Conserved strings in an Ising model with transverse fields on some sites on a triangle with three tails

Each site has a spin ½ with Pauli matrices X, Y, Z, and a string is a product of these. Find the lowest eigenvalue E₀, and the next, of
  (a) H = −Z₁Z₂ − 3Z₁Z₃ − 3Z₁Z₄ − 4Z₂Z₃ − 3Z₂Z₅ − 4Z₃Z₆ − 4X₄ − X₅
  (b) H = −4Z₁Z₂ − 4Z₁Z₃ − 4Z₁Z₄ − 4Z₂Z₃ − 4Z₂Z₅ − 4Z₃Z₆ − 3X₃ − 2X₅
  (c) H = Z₁Z₂ + Z₁Z₃ + 2Z₁Z₄ + Z₂Z₃ + 2Z₂Z₅ + 2Z₃Z₆ − X₃ − X₅

Lower bounds are rounded down. Percentages come from the rounded numbers as printed.

(a) A sum Σ aP of mutually anticommuting strings squares to Σ a², so it is at least −√(Σ a²). Splitting the terms into such groups,
  −4X₄ − 3Z₁Z₄ ≥ −√(16 + 9) = −5
  −X₅ − 3Z₂Z₅ ≥ −√(1 + 9) = −√10
  −Z₁Z₂ − 3Z₁Z₃ − 4Z₂Z₃ − 4Z₃Z₆ ≥ −12 (term by term)
and E₀ ≥ −17 − √10 ≥ −20.1623.

The independent strings q₁ = Z₁Z₂, q₂ = Z₁Z₃ and q₃ = Z₃Z₆ commute with each other and with every term, so each can be set to ±1. Since Z₁Z₂ = q₁, Z₁Z₃ = q₂, Z₂Z₃ = q₁q₂, Z₃Z₆ = q₃,
  H = −q₁ − 3q₂ − 4q₁q₂ − 4q₃ − 3Z₁Z₄ − 4X₄ − 3Z₂Z₅ − X₅.
Here Z₁Z₄ and X₄ anticommute, and Z₂Z₅ and X₅ anticommute, while the two groups commute. In a sector both groups and their product are traceless, so each gives a square root with either sign.

Each row is a sector. Its lowest level is the constant, if any, minus the length of each vector of coefficients.
q₁ q₂ q₃ | constant | coefficients of Z₁Z₄, X₄ | coefficients of Z₂Z₅, X₅ | lowest level
+ + + | −12 | (−3, −4) | (−3, −1) | −17 − √10 ≈ −20.162
+ + − | −4 | (−3, −4) | (−3, −1) | −9 − √10 ≈ −12.162
+ − + | 2 | (−3, −4) | (−3, −1) | −3 − √10 ≈ −6.162
+ − − | 10 | (−3, −4) | (−3, −1) | 5 − √10 ≈ 1.838
− + + | −2 | (−3, −4) | (−3, −1) | −7 − √10 ≈ −10.162
− + − | 6 | (−3, −4) | (−3, −1) | 1 − √10 ≈ −2.162
− − + | −4 | (−3, −4) | (−3, −1) | −9 − √10 ≈ −12.162
− − − | 4 | (−3, −4) | (−3, −1) | −1 − √10 ≈ −4.162

Each choice of the q's and of the roots' signs holds two states. So E₀ = −17 − √10 ≈ −20.1623, with two states. The next level is −17 + √10, from a positive root in the row (+ + +), and the gap is 2√10 ≈ 6.3246. The first bound was already exact.

(b) Grouping the terms,
  −3X₃ − 4Z₁Z₃ ≥ −√(9 + 16) = −5
  −2X₅ − 4Z₂Z₅ ≥ −√(4 + 16) = −2√5
  −4Z₁Z₂ − 4Z₂Z₃ − 4Z₁Z₄ − 4Z₃Z₆ ≥ −16 (term by term)
and E₀ ≥ −21 − 2√5 ≥ −25.4722.

The independent strings q₁ = Z₁Z₂, q₂ = Z₁Z₄ and q₃ = Z₁Z₆ commute with each other and with every term, so each can be set to ±1. Since Z₂Z₃ = q₁·Z₁Z₃, Z₃Z₆ = q₃·Z₁Z₃, Z₁Z₂ = q₁, Z₁Z₄ = q₂,
  H = −4q₁ − 4q₂ + (−4 − 4q₁ − 4q₃)Z₁Z₃ − 3X₃ − 4Z₂Z₅ − 2X₅.
Here Z₁Z₃ and X₃ anticommute, and Z₂Z₅ and X₅ anticommute, while the two groups commute. In a sector both groups and their product are traceless, so each gives a square root with either sign.

q₁ q₂ q₃ | constant | coefficients of Z₁Z₃, X₃ | coefficients of Z₂Z₅, X₅ | lowest level
+ + + | −8 | (−12, −3) | (−4, −2) | −8 − 2√5 − 3√17 ≈ −24.841
+ + − | −8 | (−4, −3) | (−4, −2) | −13 − 2√5 ≈ −17.472
+ − + | 0 | (−12, −3) | (−4, −2) | −2√5 − 3√17 ≈ −16.841
+ − − | 0 | (−4, −3) | (−4, −2) | −5 − 2√5 ≈ −9.472
− + + | 0 | (−4, −3) | (−4, −2) | −5 − 2√5 ≈ −9.472
− + − | 0 | (4, −3) | (−4, −2) | −5 − 2√5 ≈ −9.472
− − + | 8 | (−4, −3) | (−4, −2) | 3 − 2√5 ≈ −1.472
− − − | 8 | (4, −3) | (−4, −2) | 3 − 2√5 ≈ −1.472

Each choice of the q's and of the roots' signs holds two states. So E₀ = −8 − 2√5 − 3√17 ≈ −24.8415, with two states. The next level is −13 − 2√5, and the gap is −5 + 3√17 ≈ 7.3693. The first bound was 2.5% too low.

(c) Grouping the terms,
  −X₃ + 2Z₃Z₆ ≥ −√(1 + 4) = −√5
  −X₅ + 2Z₂Z₅ ≥ −√(1 + 4) = −√5
  Z₁Z₂ + Z₁Z₃ + Z₂Z₃ + 2Z₁Z₄ ≥ −5 (term by term)
and E₀ ≥ −5 − 2√5 ≥ −9.4722.

As before,
  H = q₁ + 2q₂ + (1 + q₁ + 2q₃)Z₁Z₃ − X₃ + 2Z₂Z₅ − X₅.

q₁ q₂ q₃ | constant | coefficients of Z₁Z₃, X₃ | coefficients of Z₂Z₅, X₅ | lowest level
+ + + | 3 | (4, −1) | (2, −1) | 3 − √5 − √17 ≈ −3.359
+ + − | 3 | (0, −1) | (2, −1) | 2 − √5 ≈ −0.236
+ − + | −1 | (4, −1) | (2, −1) | −1 − √5 − √17 ≈ −7.359
+ − − | −1 | (0, −1) | (2, −1) | −2 − √5 ≈ −4.236
− + + | 1 | (2, −1) | (2, −1) | 1 − 2√5 ≈ −3.472
− + − | 1 | (−2, −1) | (2, −1) | 1 − 2√5 ≈ −3.472
− − + | −3 | (2, −1) | (2, −1) | −3 − 2√5 ≈ −7.472
− − − | −3 | (−2, −1) | (2, −1) | −3 − 2√5 ≈ −7.472

Each choice of the q's and of the roots' signs holds two states. So E₀ = −3 − 2√5 ≈ −7.4721, with four states. The next level is −1 − √5 − √17, and the gap is 2 + √5 − √17 ≈ 0.1130. The first bound was 27% too low.